The three lowest ³Pᵉ levels of C⁴⁺, with the nucleus screened at κ = 0.02

Two electrons move in continuous space around a fixed nucleus of charge 6. In atomic units,
H = p₁²/2 + p₂²/2 − 6exp(−0.02r₁)/r₁ − 6exp(−0.02r₂)/r₂ + 1/r₁₂.
The ³Pᵉ sector has L = 1, even parity and antisymmetry in the positions of 1 and 2. It has no s orbitals, so its continuum starts at E∞, the screened 2p energy of C⁵⁺. Enclose its lowest levels E₁ ≤ E₂ ≤ E₃, relative to the binding energies Bₖ = E∞ − Eₖ, taking the bound on E₄ from a homotopy.

Bounds and the final ranges are rounded outwards (lower ends down, upper ends up), but Ritz values along the path to the nearest. Gaps, shortfalls and margins come from the printed numbers, unless stated otherwise.

The start. Dropping 1/r₁₂ leaves H(0), two electrons in −6exp(−0.02r)/r. Counting nodes in interval arithmetic gives −4.3809934369 ≤ E∞ ≤ −4.3809934367. Every other orbital with l ≥ 1 lies above −1.9, and twice that exceeds E∞, so below E∞ one electron stays in 2p. Screening raises a level by between 0 and 0.12:
orbital | Coulomb | screened ≥ | Coulomb + 0.12
2p | −4.5000 | −4.3810 | −4.3800
3p | −2.0000 | −1.8825 | −1.8800
4p | −1.1250 | −1.0096 | −1.0050
5p | −0.7200 | −0.6070 | −0.6000
6p | −0.5000 | −0.3901 | −0.3800
7p | −0.3673 | −0.2608 | −0.2473
8p | −0.2813 | −0.1785 | −0.1613
9p | −0.2222 | −0.1235 | −0.1022
Adding E∞, the lowest ³Pᵉ levels of H(0) are at least −8.7620 (2p²), −6.2635 (2p3p), −5.3906 (2p4p), −4.9880 (2p5p), −4.7711 (2p6p), −4.6418 (2p7p), −4.5595 (2p8p) and −4.5045 (2p9p).

The homotopy. H(t) = H(0) + t/r₁₂ increases with t, so a lower bound on a level holds for all later t. Each step picks a t at which level j is still under the known bound ρ on level j + 1, and bounds level j by Temple's inequality, Eⱼ ≥ ⟨H⟩ − σ²/(ρ − ⟨H⟩), for a function of 105 terms with variance σ². It starts from H(0)'s level 7, and rounds each bound down:
t | known | ⟨H(t)⟩ | σ² | new
0.76 | E₇ ≥ −4.5595 | −4.56068 | 1.86e-6 | E₆ ≥ −4.5623
1 | E₆ ≥ −4.5623 | −4.62862 | 3.75e-6 | E₅ ≥ −4.6287
1 | E₅ ≥ −4.6287 | −4.77272 | 0.00168 | E₄ ≥ −4.7844
So the index falls from 7 to 4, and that level's Ritz value at t = 1 is −4.7844.

The lowest Ritz values along the path, in the homotopy's space of 105 terms:
t | E₁ | E₂ | E₃ | E₄ | E₅
0 | −8.7620 | −6.2635 | −5.3905 | −4.9880 | −4.7710
0.25 | −8.5184 | −6.1212 | −5.3081 | −4.9343 | −4.7333
0.5 | −8.2797 | −5.9836 | −5.2284 | −4.8824 | −4.6970
0.75 | −8.0458 | −5.8507 | −5.1514 | −4.8324 | −4.6621
1 | −7.8168 | −5.7226 | −5.0772 | −4.7844 | −4.6286

Temple and Lehmann. Take the bound on E₄ as ρ = −4.7844. No level lies between E₃ and ρ, so (H − E₃)(H + 4.7844) ≥ 0. Any ψ with ⟨H⟩ < −4.7844 and variance σ² then gives E₃ ≥ ⟨H⟩ − σ²/(−4.7844 − ⟨H⟩). Temple's bound uses the third Rayleigh–Ritz function, and Lehmann's the function that maximizes the right-hand side, among
ψ = AP(Ω) exp(−3r₁ − 1.6r₂) + AP(Ω − 2) exp(−4.5r₁ − 4.5r₂) − (1 ↔ 2),
where wⱼ = xⱼ + iyⱼ, A = w₁z₂ − z₁w₂, and each P(n) is any polynomial of degree n in r₁, r₂, r₁₂ (absent for n < 0). The table gives the Ritz upper bound, that function's variance, the two lower bounds, and the gap from Lehmann to Ritz.
Ω | terms | Ritz | σ² | Temple | Lehmann | gap/B₃ | seconds
1 | 4 | −2.87 | 7.71 | – | – | – | 0.05
2 | 11 | −4.99 | 0.337 | −6.7 | −5.63 | 0.92 | 0.1
3 | 23 | −5.072 | 0.0269 | −5.166 | −5.086 | 0.020 | 0.3
4 | 42 | −5.07698 | 0.00236 | −5.0851 | −5.07775 | 0.0011 | 0.5
5 | 69 | −5.077213 | 8.06e-5 | −5.07749 | −5.077259 | 6.6e-5 | 1
6 | 106 | −5.0772193 | 4.38e-6 | −5.077235 | −5.0772235 | 6.0e-6 | 2
7 | 154 | −5.077219504 | 2.63e-7 | −5.07722041 | −5.07722000 | 7.1e-7 | 4
Up to Ω = 1 the Ritz value exceeds −4.7844, so no lower bound is given. At Ω = 3, by the unrounded values, Lehmann gives up about 0.0045 in ⟨H⟩ to cut σ² from 0.0269 to 0.00506. Interval arithmetic certifies −5.07722000 ≤ E₃ ≤ −5.077219504, and the upper bound gives the scale B₃ ≈ 0.6962.

A certificate of 10 terms:
ψ = (1 − 0.91r₂ − 0.073r₁ − 0.038r₂r₁₂ + 0.0082r₁r₂² + 0.013r₂²r₁₂ + 0.027r₂⁴) A exp(−3r₁ − 1.6r₂) + (−1.5r₂² − 1.2r₁r₂ + 1.5r₂r₁₂) A exp(−4.5r₁ − 4.5r₂) − (1 ↔ 2)
has ⟨H⟩ ≈ −5.0749 and σ² ≈ 0.00511. Subtracting 0.00511/0.2905 gives E₃ ≥ −5.093, which is 0.023 B₃ short of the upper bound. Refitting without each term in turn, with unrounded coefficients, multiplies the shortfall by 24, 29, 1.9, 1.4, 1.3, 1.2, 46, 1.5, 1.7, 3.3.

What mattered for E₃. With the space at Ω = 6 restricted in one way at a time, the unrounded bounds lie this far from the unrounded Ritz value at Ω = 7, in units of B₃:
restriction | terms | Ritz above | Lehmann below
full space | 106 | 2.5e-7 | 5.7e-6
without exp(−4.5r₁ − 4.5r₂) | 84 | 3.8e-6 | 2.0e-4
no r₁₂ in P | 37 | 0.0016 | 0.016
even powers of r₁₂ in P | 64 | 5.1e-5 | 0.0066
P linear in r₁₂ | 64 | 1.2e-5 | 0.0011
P quadratic in r₁₂ | 83 | 4.6e-7 | 4.5e-5

Level 2. The lower bound on E₃, rounded down, now serves as ρ = −5.078, with
ψ = AP(Ω) exp(−3r₁ − 2.2r₂) + AP(Ω − 2) exp(−4.5r₁ − 4.5r₂) − (1 ↔ 2).
Ω | terms | Ritz | σ² | Temple | Lehmann | gap/B₂ | seconds
1 | 4 | −5.578 | 0.450 | −6.48 | −6.38 | 0.60 | 0.04
2 | 11 | −5.7169 | 0.0425 | −5.784 | −5.732 | 0.011 | 0.1
3 | 23 | −5.72234 | 0.00275 | −5.7267 | −5.72322 | 6.6e-4 | 0.2
4 | 42 | −5.722578 | 1.12e-4 | −5.72276 | −5.722665 | 6.5e-5 | 0.4
5 | 69 | −5.7225834 | 1.02e-5 | −5.722600 | −5.722594 | 7.9e-6 | 0.8
6 | 106 | −5.72258365 | 1.03e-6 | −5.7225853 | −5.7225849 | 9.3e-7 | 2
At Ω = 2, by the unrounded values, Lehmann gives up about 0.0062 in ⟨H⟩ to cut σ² from 0.0425 to 0.0133. So −5.7225849 ≤ E₂ ≤ −5.72258365, and the upper bound gives the scale B₂ ≈ 1.342.

A certificate of 9 terms:
ψ = (1 − 0.12r₁ + 0.31r₁₂ − 0.7r₂² − 0.33r₂r₁₂ + 0.036r₂²r₁₂ − 0.043r₂⁴) A exp(−3r₁ − 2.2r₂) + (0.49 + 1.6r₂) A exp(−4.5r₁ − 4.5r₂) − (1 ↔ 2)
has ⟨H⟩ ≈ −5.72176 and σ² ≈ 0.00353. Subtracting 0.00353/0.64376 gives E₂ ≥ −5.7273, which is 0.0035 B₂ short of the upper bound. Refitted without each term in turn, the shortfall grows by factors of 20, 1.9, 6.0, 14, 2.7, 1.1, 2.7, 5.1, 2.0.

Where the slack in E₂ is. By quadrature, each range of the larger distance holds these shares of the Ritz function's probability and variance:
max(r₁, r₂) | probability at Ω = 5 | σ² at Ω = 2 | σ² at Ω = 5
below 0.3 | < 0.1% | 12.6% | 5.3%
0.3 to 0.9 | 10.2% | 46.2% | 42.6%
0.9 to 3 | 66.8% | 31.1% | 47.8%
3 to 6 | 22.9% | 10.1% | 3.7%
above 6 | 0.1% | < 0.1% | 0.6%

Level 1. The lower bound on E₂, rounded down, now serves as ρ = −5.73, with
ψ = AP(Ω) exp(−3r₁ − 3r₂) + AP(Ω − 2) exp(−6.6r₁ − 6.6r₂) − (1 ↔ 2).
Ω | terms | Ritz | σ² | Temple | Lehmann | gap/B₁ | seconds
0 | 1 | −7.777 | 0.2314 | −7.90 | −7.90 | 0.036 | 0.02
1 | 3 | −7.8145 | 0.0267 | −7.828 | −7.8223 | 0.0023 | 0.04
2 | 8 | −7.81678 | 0.00172 | −7.81761 | −7.81747 | 2.0e-4 | 0.2
3 | 16 | −7.81683 | 3.27e-4 | −7.81699 | −7.81696 | 3.8e-5 | 0.3
5 | 47 | −7.81684166 | 1.10e-5 | −7.8168470 | −7.8168450 | 9.7e-7 | 0.7
So −7.8168450 ≤ E₁ ≤ −7.81684166, and the upper bound gives the scale B₁ ≈ 3.436.

A certificate of 8 terms:
ψ = (1 + 0.18r₁₂ + 0.2r₂² − 0.1r₁r₂ + 0.18r₂r₁₂ − 0.085r₁₂² − 0.072r₂²r₁₂ + 0.015r₁₂³) A exp(−3r₁ − 3r₂) − (1 ↔ 2)
has ⟨H⟩ ≈ −7.816340 and σ² ≈ 0.00172. Subtracting 0.00172/2.08634 gives E₁ ≥ −7.81717, which is 9.6e-5 B₁ short of the upper bound. Refitted without each term in turn, the shortfall grows by factors of 710, 17, 14, 6.4, 4.1, 5.0, 2.4, 2.2.

Uncertified moments of three trial functions for E₁, where a cusp is the mean logarithmic slope of ψ/A at contact:
function | Ritz, Ω = 2 | Lehmann, Ω = 2 | Ritz, Ω = 5
⟨r₁⟩ = ⟨r₂⟩ | 0.8887 | 0.8890 | 0.8887
⟨r₁₂⟩ | 1.303 | 1.303 | 1.303
⟨1/r₁₂⟩ | 0.9064 | 0.9063 | 0.9063
cusp in r₁ (Kato's value: −3) | −3.005 | −3.008 | −2.992
cusp in r₁₂ (Kato's value: 0.25) | 0.195 | 0.212 | 0.247

What the starting level buys:
start at t = 0 | steps in t | E₄ ≥ | margin over E₃'s upper bound, in B₃
E₄ ≥ −4.988 | none | −4.988 | 0.13
E₅ ≥ −4.7711 | 1 | −4.7849 | 0.42
E₆ ≥ −4.6418 | 0.885, 1 | −4.7845 | 0.42
E₇ ≥ −4.5595 | 0.76, 1, 1 | −4.7844 | 0.42
E₈ ≥ −4.5045 | 0.655, 1, 1, 1 | −4.7844 | 0.42

What follows. One unit of energy is about 27.211 eV, and the approximate values come from the lower ends. The last 2 columns show how far each lower bound falls short of the best upper one, divided by that level's scale.
k | Bₖ | ≈ Bₖ in eV | H(0) | Lehmann
1 | 3.43584822 to 3.43585157 | 93.5 | 0.28 | 9.7e-7
2 | 1.34159021 to 1.34159147 | 36.5 | 0.40 | 9.3e-7
3 | 0.696226067 to 0.696226564 | 18.9 | 0.45 | 7.1e-7
The fourth ³Pᵉ level is bound by at most 0.41.